Ground state of 10 particles with the Coulomb repulsion 1/r in a 2D quartic trap

10 identical classical particles move in 2 dimensions, each with the energy U = ρ⁴/4 at distance ρ from the centre. Each of the 45 pairs adds v = 1/r, with r the straight-line distance. Enclose the lowest energy E₀ over all configurations.

Bounds, including the cost of any other n, are rounded outwards (lower ones down, upper ones up). Gaps come from the printed bounds.

The tangent in r² at r = 1.86 gives v ≥ 0.80645 − 0.077702r² (rounded outwards). As Σ_pairs r² ≤ 10 Σρ², each particle is left with U − 0.77702ρ² ≥ −0.60377, and E₀ ≥ 30.25. A regular 10-gon at ρ = 1.31 has the distances 0.81, 1.54, 2.12, 2.492, 2.62. Unrounded, they give v = 1.2351, 0.64935, 0.47178, 0.40132, 0.38168, with U = 0.73625, so E₀ ≤ 36.847.

The best of 600 numerical descents (9 mirror lines), with its particles grouped by ρ, and with distances and energies from the unrounded positions:
particles | ρ | azimuths φ (°) | nearest r | ΣU | Σv within
1 | 0 | – | 1.34 | 0 | 0
9 | 1.34 | 0 40 80 120 160 200 240 280 320 | 0.917 | 7.2604 | 22.3264
Pairs between rows add 6.7150. The total, verified and rounded up, gives E₀ ≤ 36.3018.

Let K(x, x′) = Σ_m K_m(ρ, ρ′) cos m(φ − φ′). If each K_m is a positive semidefinite form in a few functions of ρ, then Σ_ij K, with i = j included, is a sum of squares. Subtracting it and sharing the one-body terms among the pairs gives E₀ ≥ 45 min [v − 2K(x, x′) + W(x) + W(x′)] with W = [U − K(x, x)]/9. With functions adapted to the trial configuration above, a semidefinite program picks K at sampled positions, and the minimum is then bounded rigorously on small cells, and far out by the growth of U. Its dual, the relaxed optimum, is a pair distribution that no configuration need have. The table gives its (uncertified) particle count and mean ρ in zones cut midway between the rows above. Gaps are relative to 10a|v′(a)| = 10.9, with a = 0.917 the median nearest distance.
functions for m = 0, 1, … | relaxed optimum | lower bound | gap | seconds
3 1 1 | 0.01 at 0.29, 9.99 at 1.27 | 33.12 | 29% | 5.4
3 2 1 1 1 | 0.65 at 0.54, 9.35 at 1.3 | 35.602 | 6.4% | 4.6
4 3 2 2 2 1 1 1 | 1.16 at 0.34, 8.84 at 1.34 | 36.2185 | 0.76% | 5.2
6 4 4 3 3 3 2 2 1 1 1 | 1 at ≈0, 9 at 1.34 | 36.2998 | 0.018% | 8.7

A harmonic costs nothing on a thin ring where its own sum vanishes. On the trial's largest row, the unrounded angles give Σ_ij cos m(φ − φ′) = 0, 0, 0, 0, 0, 0, 0, 0, 81, 0 for m = 1 to 10. Most of the best kernel's gap of 0.0020 is lost in passing from sampled positions to whole cells.

The number n of particles with ρ < 0.6875 is 1 in the trial and 1 in the best kernel's relaxed optimum. Once n is fixed, pairs with two, one or no particles there can have separate minima. For n = 1 a new kernel gives 9 × 0.81026518 + 36 × 0.80577268 ≥ 36.3002. One more kernel is made for n = 0 and one for n = 2 to 10 together (22 s in all), and each n takes the best bound from any kernel, the earlier ones included:
n | E, at least
0 | 36.5254
1 | 36.3002
2 | 36.4698
3 | 36.7195
4 to 10 | 37.0160
Every ground state thus has n = 1, and any other n costs at least 0.16 more. In all, 36.3002 ≤ E₀ ≤ 36.3018, a gap of 0.015% against the tangent's 56%.